Hydrogen in a lens-shaped cavity and an electric field

Hard paraboloids keep an electron to r + z < 8 and r − z < 8, with H = −½∇² − 1/r + 0.2z, in atomic units. Enclose E, the lowest level with L_z = 0, in the 3D continuum.

Bounds are rounded outwards (lower ones down, upper ones up), as are the least and greatest ratios before they are added. Gaps come from the printed numbers.

The cavity runs from z = −4 to 4, so the free atom gives E ≥ −0.5 − 0.8.

With ξ = r + z, η = r − z and ψ = f(ξ)g(η), r(H − ε)ψ/ψ = α(ξ) + β(η) − 1, where
  αf = −ξf″ − f′ + (0.05ξ² − ½εξ)f,
  βg = −ηg″ − g′ + (−0.05η² − ½εη)g.
For positive f and g that vanish at the wall, min α + min β ≥ 1 proves E ≥ ε, and max α + max β ≤ 1 proves E ≤ ε, since (H − ε)ψ/ψ then has one sign (Barta). Put ξ = 8t in f and η = 8t in g, with derivatives in t from now on. When a quotient's numerator and denominator are expanded in t^j(1 − t)^(n − j), it is a weighted mean of the ratios of their coefficients.

At ε = −0.7:
  αf = −0.125t f″ − 0.125f′ + (2.8t + 3.2t²)f, and a finite α needs f″(1) = −f′(1),
  f = (1 − t)(65 − 236t + 371t² − 311t³ + 142t⁴ − 32t⁵ + 3t⁶) = 65 − 301t + 607t² − 682t³ + 453t⁴ − 174t⁵ + 35t⁶ − 3t⁷,
  α = (37.625 − 83.875t + 48.575t² − 121.025t³ + 455.525t⁴ − 615.975t⁵ + 364.8t⁶ − 94t⁷ + 9.6t⁸)/(65 − 236t + 371t² − 311t³ + 142t⁴ − 32t⁵ + 3t⁶),
  with ratios 37.625/65 ≈ 0.5788, 217.125/284 ≈ 0.7645, 514.95/539 ≈ 0.9554, 516.05/599 ≈ 0.8615, 277.15/442 ≈ 0.6270, 138.75/226 ≈ 0.6139, 60.525/78 ≈ 0.7760, 9.975/17 ≈ 0.5868, 1.25/2 ≈ 0.6250.
  βg = −0.125t g″ − 0.125g′ + (2.8t − 3.2t²)g, and a finite β needs g″(1) = −g′(1),
  g = (1 − t)(6 − 15t + 24t² − 20t³ + 9t⁴ − 2t⁵) = 6 − 21t + 39t² − 44t³ + 29t⁴ − 11t⁵ + 2t⁶,
  β = (2.625 − 0.075t − 28.575t² + 89.825t³ − 123.8t⁴ + 89.2t⁵ − 34.4t⁶ + 6.4t⁷)/(6 − 15t + 24t² − 20t³ + 9t⁴ − 2t⁵),
  with ratios 2.625/6 ≈ 0.4375, 18.3/27 ≈ 0.6778, 26.1/60 ≈ 0.4350, 37.7/85 ≈ 0.4435, 40.125/79 ≈ 0.5079, 25/46 ≈ 0.5435, 6.95/15 ≈ 0.4633, 1.2/2 ≈ 0.6000.
Since 0.578 + 0.435 > 1, E ≥ −0.7.

At ε = −0.4:
  αf = −0.125t f″ − 0.125f′ + (1.6t + 3.2t²)f,
  f = (1 − t)(42 − 145t + 231t² − 215t³ + 126t⁴ − 45t⁵ + 8t⁶) = 42 − 187t + 376t² − 446t³ + 341t⁴ − 171t⁵ + 53t⁶ − 8t⁷,
  α = (23.375 − 97.425t + 239.525t² − 439.275t³ + 584.7t⁴ − 535.4t⁵ + 331.2t⁶ − 131.2t⁷ + 25.6t⁸)/(42 − 145t + 231t² − 215t³ + 126t⁴ − 45t⁵ + 8t⁶),
  with ratios 23.375/42 ≈ 0.5565, 89.575/191 ≈ 0.4690, 212.05/392 ≈ 0.5409, 260.95/478 ≈ 0.5459, 207.575/381 ≈ 0.5448, 100.275/206 ≈ 0.4868, 41.9/75 ≈ 0.5587, 9.6/17 ≈ 0.5647, 1.1/2 ≈ 0.5500.
  βg = −0.125t g″ − 0.125g′ + (1.6t − 3.2t²)g,
  g = (1 − t)(3 − 5t + 8t² − 4t³) = 3 − 8t + 13t² − 12t³ + 4t⁴,
  β = (1 − 0.7t − 9.6t² + 28.8t³ − 32t⁴ + 12.8t⁵)/(3 − 5t + 8t² − 4t³),
  with ratios 1/3 ≈ 0.3333, 4.3/10 ≈ 0.4300, −2.4/18 ≈ −0.1333, 5.8/20 ≈ 0.2900, −1/11 ≈ −0.0909, 0.3/2 ≈ 0.1500.
Since 0.565 + 0.430 < 1, E ≤ −0.4.

Polynomials fitted to flatten α and β do better, and are checked exactly. Numerical solutions guide the fits and each ε. The ranges are taken at ε ≈ E, and gaps are relative to the free level's binding 1/2. Degrees 2, 3 and 4 gave no enclosure.
degree | range of α | range of β | lower | upper | relative gap | seconds
6 | 0.037 | 0.027 | −0.596 | −0.531 | 0.13 | 0.2
8 | 0.0019 | 9.2e-4 | −0.5597 | −0.5571 | 0.0052 | 0.1
11 | 2.0e-6 | 6.1e-6 | −0.5585935 | −0.5585862 | 1.5e-5 | 0.2
15 | 3.2e-9 | 3.0e-9 | −0.5585897416 | −0.5585897359 | 1.1e-8 | 0.2
α and β approach the separation constants 0.5980 and 0.4020 (uncertified).

Varying the coefficient of z:
coefficient of z | lower | upper
−0.2 | −0.55859 | −0.55858
0 | −0.49529 | −0.49528
0.2 | −0.55859 | −0.55858
0.4 | −0.78872 | −0.78871
E is concave in that coefficient, so at 0.2 the chords give −1.16 ≤ ⟨z⟩ ≤ −0.31.